A one-dimensional cluster A₃B with contact forces

The real line holds three bosons A of mass 3 and one particle B of mass 2. H = Σpᵢ²/2mᵢ + Σgᵢⱼδ(xᵢ − xⱼ) over six pairs (ħ = 1), where g(AA) = −1 and g(AB) = −2. Is A₃B stable, and where is the bottom E of its spectrum?

Decimal bounds, including those on the margin of stability, are rounded outwards (lower ones down, upper ones up). Percentages come from the printed bounds.

A pair of reduced mass μ has the cusp exp(−κ|x|), with κ = −μg: κ(AA) = 1 × 3/2 = 3/2 and κ(AB) = 2 × 6/5 = 12/5. So A₂ is bound at −½ × 3/2 × 1 = −3/4 and AB is bound at −½ × 12/5 × 2 = −12/5.

Hall–Post: the internal kinetic energy is the sum of the pairs' relative ones with weights (mᵢ + mⱼ)/11, and each weight divides that pair's energy. That gives E ≥ −3 × (3/4)/(6/11) − 3 × (12/5)/(5/11) = −3993/200 = −19.9650.

Barta: E is at least the least Hψ/ψ of any positive ψ. The product ψ of the six cusps cancels every δ, and decays in each gap at the rate a = Σκ of the pairs spanning it. With vᵢ = −∂ᵢ ln ψ/mᵢ, the two orderings up to reflection have
ordering | a | v | Hψ/ψ = −Σ½mv² | probability
AAAB | 27/5, 39/5, 36/5 | −9/5, −4/5, 1/5, 18/5 | −243/50 − 24/25 − 3/50 − 324/25 = −471/25 | 3/7
AABA | 27/5, 39/5, 27/5 | −9/5, −4/5, 6/5, 9/5 | −243/50 − 24/25 − 36/25 − 243/50 = −303/25 | 4/7
The least value, in AAAB, proves E ≥ −471/25 = −18.8400. The probabilities go as 1/Πa, and averaging gives E ≤ −15.

The v need not be a gradient. Squaring ∂ᵢ + mᵢvᵢ proves E ≥ −max Σ½mv² whenever the separation speeds of two neighbours, before and after their exchange, add up to at least −2g: 2 for AA and 4 for AB. The optimum rounds to this, with v reversed and negated in mirror images.
ordering | v | Σ½mv²
AAAB | −1.7, −0.7, 0.3, 3.17 | 15.2539
AABA | −1.94, −0.94, 1.06, 2.19 | 15.28855
In AAAB, for instance, AA has 2 × 1 = 2 and AB has 2.87 + 1.13 = 4 with AABA. Hence E ≥ −15.28855.

For an upper bound, let the rate in a gap depend freely on the two groups that it separates: a = 5.7 for A–A₂B, 6.6 for B–A₃ and 7.9 for A₂–AB.
ordering | probability | v | Σ½mv² | contacts Σga
AAAB | 0.4634 | −1.9, −11/15, 13/30, 3.3 | 17.39 | −5.7 − 7.9 − 13.2 = −26.8
AABA | 0.5366 | −1.9, −11/15, 1.1, 1.9 | 12.85 | −5.7 − 15.8 − 11.4 = −32.9
The unrounded entries give E ≤ −15.1195, and sums of 3, 8 and 24 such functions, with identical particles told apart and then symmetrized, give −15.1534, −15.1681 and −15.1710 (1.0 s).

Against E ≤ −15.1710, relative gaps are 32% for Hall–Post, 24% for Barta and 0.66% for the unrounded v, whose bound is −15.2709 (9 ms). Uncertified, the optimum's multipliers (and the trial state) give probability 0.492 (0.521) to AABA and 0.508 (0.479) to AAAB, while ⟨δ⟩ is 3.05 (3.11) for AA and 3.57 (3.50) for AB.

The same bound on the fragments gives thresholds of at least −7.2546 for A + A₂B, −63/20 for A₂ + AB and −3 for B + A₃. So A₃B is stable, by at least 7.9164, or about 52% of |E|.